Counting the levels of PO²²⁺ under −8 at R = 0.5

An electron in ℝ³ has H = −½Δ − 15/r_A − 8/r_B in atomic units, with A and B fixed 0.5 apart. How many states, not counting spin, lie below E = −8?

Intervals for energies are rounded outwards (lower ends down, upper ends up). The percentage comes from the printed numbers.

The united atom, of charge 23, has n < 23/4 there, or 1 + 4 + 9 + 16 + 25 = 55 states. The classical phase space holds 61.4. None of this is a proof.

With ξ = (r_A+r_B)/0.5, η = (r_B−r_A)/0.5 and axial angular momentum ±m, 2r_Ar_B(H + 8) splits into
X = −∂(ξ²−1)∂ + m²/(ξ²−1) + (ξ²−1) − 11.5ξ and Y = −∂(1−η²)∂ + m²/(1−η²) + (1−η²) − 3.5η.
Its positive prefactor keeps the number of negative directions, so each pair of eigenvalues with αᵢ + βⱼ < 0 is one level under −8, whose united-atom name has l = j+m and n = i+l+1. On Laguerre and Legendre series X and Y are diagonal plus squares. Dropping all squares gives αᵢ ≥ 2(2i+m+1) − m²/4 − 38.8125 and βⱼ ≥ l(l+1) − 3.5. Keeping the squares among the first N and L coefficients raises these floors, and setting the other coefficients to zero gives ceilings. That brackets the number of levels at each m:
N | L | m=0 | m=1 | m=2 | m=3 | m=4 | m≥5 | states | time
0 | 0 | 0–47 | 0–34 | 0–22 | 0–14 | 0–7 | 0–2 | 0–205 | 1 ms
2 | 3 | 6–42 | 5–30 | 4–18 | 3–10 | 1–3 | 0 | 32–164 | 8 ms
3 | 5 | 12–37 | 9–25 | 6–14 | 3–7 | 1–2 | 0 | 50–133 | 10 ms
4 | 7 | 14–33 | 10–21 | 6–11 | 3–5 | 1 | 0 | 54–109 | 10 ms
5 | 9 | 15–31 | 10–18 | 6–9 | 3–4 | 1 | 0 | 55–95 | 20 ms
6 | 12 | 17–27 | 10–15 | 6–7 | 3 | 1 | 0 | 57–79 | 30 ms
8 | 16 | 17–20 | 10–11 | 6 | 3 | 1 | 0 | 57–62 | 30 ms
12 | 22 | 17 | 10 | 6 | 3 | 1 | 0 | 57 | 40 ms

Here are the eigenvalues, each certified to a unit in its last place, and the last β with which each α has a negative sum. All of them grow with m, so the first empty m ends the list.
m = 0: α = −28.43, −19.30, −12.68, −7.23, 0.13, 9.35, …; β = −0.90, 3.16, 6.76, 12.62, 20.57, 30.55, …. −28.43 pairs up to 20.57 (1sσ to 5gσ); −19.30 pairs up to 12.62 (2sσ to 5fσ); −12.68 pairs up to 12.62 (3sσ to 6fσ); −7.23 pairs up to 6.76 (4sσ to 6dσ); 0.13 pairs up to −0.90 (5sσ).
m = 1: α = −28.4, −19.1, −11.7, −4.5, 4.1, …; β = 2.2, 6.7, 12.6, 20.6, 30.6, …. −28.4 pairs up to 20.6 (2pπ to 5gπ); −19.1 pairs up to 12.6 (3pπ to 5fπ); −11.7 pairs up to 6.7 (4pπ, 5dπ); −4.5 pairs up to 2.2 (5pπ).
m = 2: α = −28.2, −18.7, −10.3, −1.9, …; β = 6.6, 12.7, 20.6, 30.6, …. −28.2 pairs up to 20.6 (3dδ to 5gδ); −18.7 pairs up to 12.7 (4dδ, 5fδ); −10.3 pairs up to 6.6 (5dδ).
m = 3: α = −28.0, −18.0, −8.8, …; β = 12.7, 20.7, 30.7, …. −28.0 pairs up to 20.7 (4fφ, 5gφ); −18.0 pairs up to 12.7 (5fφ).
m = 4: α = −27.6, −17.2, …; β = 20.8, 30.7, …. −27.6 pairs up to 20.8 (5gγ).
m = 5: α = −27.2, …; β = 30.8, …. No sum is negative.
That makes exactly 17 + 2×(10 + 6 + 3 + 1) = 57 states.

Compared with the united atom, 6fσ and 6dσ have sunk below −8. As 57 > 55, merging the nuclei, which does bound the ground state from below, fails for excited ones. The last level in is 6fσ, in [−8.028, −8.027], and the first out is 6fπ, in [−7.627, −7.626]. Phase space was 7.7% too high.

At R = 1, X's last terms become 4(ξ²−1) − 23ξ, and Y's 4(1−η²) − 7η.
m = 0: α = −31.8, −24.0, −16.9, −7.1, 5.2, …; β = −2.3, 5.3, 9.0, 14.5, 22.3, 32.2, …. −31.8 pairs up to 22.3 (1sσ to 5gσ); −24.0 pairs up to 22.3 (2sσ to 6gσ); −16.9 pairs up to 14.5 (3sσ to 6fσ); −7.1 pairs up to 5.3 (4sσ, 5pσ).
m = 1: α = −31.54, −22.45, −13.10, −1.76, …; β = 2.57, 8.93, 14.57, 22.36, 32.25, …. −31.54 pairs up to 22.36 (2pπ to 5gπ); −22.45 pairs up to 22.36 (3pπ to 6gπ); −13.10 pairs up to 8.93 (4pπ, 5dπ).
m = 2: α = −30.8, −20.4, −9.4, 3.3, …; β = 8.1, 14.8, 22.5, 32.4, …. −30.8 pairs up to 22.5 (3dδ to 5gδ); −20.4 pairs up to 14.8 (4dδ, 5fδ); −9.4 pairs up to 8.1 (5dδ).
m = 3: α = −29.7, −18.2, −5.7, …; β = 14.8, 22.8, 32.6, …. −29.7 pairs up to 22.8 (4fφ, 5gφ); −18.2 pairs up to 14.8 (5fφ).
m = 4: α = −28.4, −15.7, …; β = 23.1, 33.0, …. −28.4 pairs up to 23.1 (5gγ).
m = 5: α = −26.9, …; β = 33.3, …. No sum is negative.
That makes exactly 16 + 2×(10 + 6 + 3 + 1) = 56 states. From R = 0.5, the list gains 6gπ and 6gσ but loses 5pπ, 5sσ and 6dσ.

At R = 2, X's last terms become 16(ξ²−1) − 46ξ, and Y's 16(1−η²) − 14η.
m = 0: α = −45.4, −35.8, −21.5, −3.7, 17.0, …; β = −5.3, 10.3, 18.0, 21.8, 29.3, 38.9, 50.7, …. −45.4 pairs up to 38.9 (1sσ to 6hσ); −35.8 pairs up to 29.3 (2sσ to 6gσ); −21.5 pairs up to 18.0 (3sσ to 5dσ); −3.7 pairs up to −5.3 (4sσ).
m = 1: α = −42.6, −29.9, −13.5, 5.9, …; β = 3.5, 16.8, 22.9, 29.6, 39.1, 50.8, …. −42.6 pairs up to 39.1 (2pπ to 6hπ); −29.9 pairs up to 29.6 (3pπ to 6gπ); −13.5 pairs up to 3.5 (4pπ).
m = 2: α = −39.1, −23.9, −5.7, …; β = 12.5, 23.5, 30.5, 39.7, …. −39.1 pairs up to 30.5 (3dδ to 5gδ); −23.9 pairs up to 23.5 (4dδ, 5fδ).
m = 3: α = −35.1, −17.9, …; β = 21.8, 31.7, 40.7, …. −35.1 pairs up to 31.7 (4fφ, 5gφ).
m = 4: α = −30.8, …; β = 31.8, …. No sum is negative.
That makes exactly 15 + 2×(10 + 5 + 2) = 49 states. From R = 0.5, the list gains 6hπ, 6hσ, 6gπ and 6gσ but loses 5gγ, 5fφ, 5dδ, 5dπ, 5pπ, 5pσ, 5sσ, 6fσ and 6dσ.